A two-dimensional donor in a disc with a magnetic field: hypervirial bounds

In effective atomic units, H = ½(−i∇ + A)² − 1/r acts in the 2D continuum region r < 6, with ψ = 0 at r = 6. The vector potential A_φ = 0.05r describes a uniform field B = 0.1. States go as e^(imφ). Use moments of the density to locate E, the second level with m = −2, and its force on the wall at r = R = 6, meaning −∂E/∂R at fixed potential. Levels are counted within that sector.

Bounds, including intermediate ones, are rounded outwards (lower ones down, upper ones up). Gaps come from the printed numbers.

Here ½(m/r + A_φ)² = 2/r² − 0.1 + 0.00125r². With r = 6x and e = 72E, u = √r × (radial function) obeys −u″ + Qu = eu, where Q = (15/4)/x² − 12/x − 36/5 + (81/25)x². Let ∫u² dx = 1 and w = u′(1)². For g(0) = 0, the commutator with g∂ + ∂g gives ⟨Dg⟩ = g(1)w, where Dg = ½g‴ + 2(e − Q)g′ − Q′g. So
  g = x: w = 2e + 12⟨1/x⟩ + 72/5 − (324/25)⟨x²⟩
  g = x²: w = 4e⟨x⟩ − (15/2)⟨1/x⟩ + 36 + (144/5)⟨x⟩ − (486/25)⟨x³⟩
  g = x³: w = 6e⟨x²⟩ − 12 + 60⟨x⟩ + (216/5)⟨x²⟩ − (648/25)⟨x⁴⟩
  g = x⁴: w = 8e⟨x³⟩ − (21/2)⟨x⟩ + 84⟨x²⟩ + (288/5)⟨x³⟩ − (162/5)⟨x⁵⟩
  g = x⁵: w = 10e⟨x⁴⟩ + 108⟨x³⟩ + 72⟨x⁴⟩ − (972/25)⟨x⁶⟩
  g = x⁶: w = 12e⟨x⁵⟩ + (45/2)⟨x³⟩ + 132⟨x⁴⟩ + (432/5)⟨x⁵⟩ − (1134/25)⟨x⁷⟩
  g = x⁷: w = 14e⟨x⁶⟩ + 60⟨x⁴⟩ + 156⟨x⁵⟩ + (504/5)⟨x⁶⟩ − (1296/25)⟨x⁸⟩
  g = x⁸: w = 16e⟨x⁷⟩ + (231/2)⟨x⁵⟩ + 180⟨x⁶⟩ + (576/5)⟨x⁷⟩ − (1458/25)⟨x⁹⟩
If Dg > 0 inside and g(1) ≤ 0, the two sides have opposite signs, so no level has that e. Dg is linear in e, so checking two energies excludes all between. The windows below are placed knowing the levels, from local-energy bounds.

g = x + x² + 26x³ − 697x⁴ + 2712x⁵ − 4202x⁶ + 2914x⁷ − 755x⁸ has g(1) = 0 and
  x·Dg = e(2x + 4x² + 156x³ − 5576x⁴ + 27120x⁵ − 50424x⁶ + 40796x⁷ − 12080x⁸) + 9/2 − (1308/5)x + (89073/10)x² − (1435944/25)x³ + (3954609/25)x⁴ − (4630848/25)x⁵ + (53823/2)x⁶ + (1309716/25)x⁷ + (2590668/25)x⁸ − (3776544/25)x⁹ + (220158/5)x¹⁰.
At e = 10 that is 9/2 − (1208/5)x + (89473/10)x² − (1396944/25)x³ + (2560609/25)x⁴ + (2149152/25)x⁵ − (954657/2)x⁶ + (11508716/25)x⁷ − (429332/25)x⁸ − (3776544/25)x⁹ + (220158/5)x¹⁰, which stays above 1.3 on 0 < x < 1, coming closest near x = 0.73.
At e = 14 that is 9/2 − (1168/5)x + (89633/10)x² − (1381344/25)x³ + (2003009/25)x⁴ + (4861152/25)x⁵ − (1358049/2)x⁶ + (15588316/25)x⁷ − (1637332/25)x⁸ − (3776544/25)x⁹ + (220158/5)x¹⁰, which stays above 2.1 on 0 < x < 1, coming closest near x = 0.34.
This excludes 10 ≤ e ≤ 14.

g = x − 19x² + 188x³ − 1018x⁴ + 2992x⁵ − 4930x⁶ + 4569x⁷ − 2230x⁸ + 447x⁹ has g(1) = 0 and
  x·Dg = e(2x − 76x² + 1128x³ − 8144x⁴ + 29920x⁵ − 59160x⁶ + 63966x⁷ − 35680x⁸ + 8046x⁹) + 309/2 − (14628/5)x + (107109/5)x² − (1935084/25)x³ + (3848589/25)x⁴ − (4151724/25)x⁵ + (311151/5)x⁶ + (716256/25)x⁷ + (289584/5)x⁸ − (4473144/25)x⁹ + (650268/5)x¹⁰ − (144828/5)x¹¹.
At e = 20 that is 309/2 − (14428/5)x + (99509/5)x² − (1371084/25)x³ − (223411/25)x⁴ + (10808276/25)x⁵ − (5604849/5)x⁶ + (32699256/25)x⁷ − (3278416/5)x⁸ − (450144/25)x⁹ + (650268/5)x¹⁰ − (144828/5)x¹¹, which stays above 1.4 on 0 < x < 1, coming closest near x = 0.17.
At e = 26 that is 309/2 − (14368/5)x + (97229/5)x² − (1201884/25)x³ − (1445011/25)x⁴ + (15296276/25)x⁵ − (7379649/5)x⁶ + (42294156/25)x⁷ − (4348816/5)x⁸ + (756756/25)x⁹ + (650268/5)x¹⁰ − (144828/5)x¹¹, which stays above 0.91 on 0 < x < 1, coming closest near x = 0.75.
This excludes 20 ≤ e ≤ 26.

Local-energy bounds show that the second level is the only one between e = 26 and 68, with the next Δ ≈ 60.7 higher. For each degree of g, linear programs extend chains of excluded windows inwards from those two values until the steps become small, each aimed part of the way to the known level and checked exactly. On what is left, any g with g(1) = 1 puts w between the extremes of Dg.
degree | new windows | e ≥ | e ≤ | gap/Δ | w ≥ | w ≤ | seconds
4 | 0 | 26 | 68 | 0.69 | – | – | 0.05
6 | 0 | 26 | 68 | 0.69 | – | – | 0.07
8 | 0 | 26 | 68 | 0.69 | – | – | 0.08
10 | 4 | 33 | 68 | 0.58 | – | – | 0.2
12 | 17 | 36.7 | 39.8 | 0.051 | 110.6 | 116.9 | 0.6
14 | 13 | 37.88 | 38.32 | 0.0072 | 113.04 | 113.92 | 0.7
16 | 14 | 38.014 | 38.052 | 6.3e-4 | 113.305 | 113.382 | 0.7
The best of these give 0.52797 ≤ E ≤ 0.52850, and the force w/(2R³) = w/432 lies between 0.26228 and 0.26246.

The eigenfunction has e ≈ 38.0, ⟨1/x⟩ ≈ 2.294, ⟨x⟩ ≈ 0.5505 and ⟨x²⟩ ≈ 0.3592 (uncertified), so the first relation reads w ≈ 76.0 + 27.5 + 14.4 − 4.7 ≈ 113.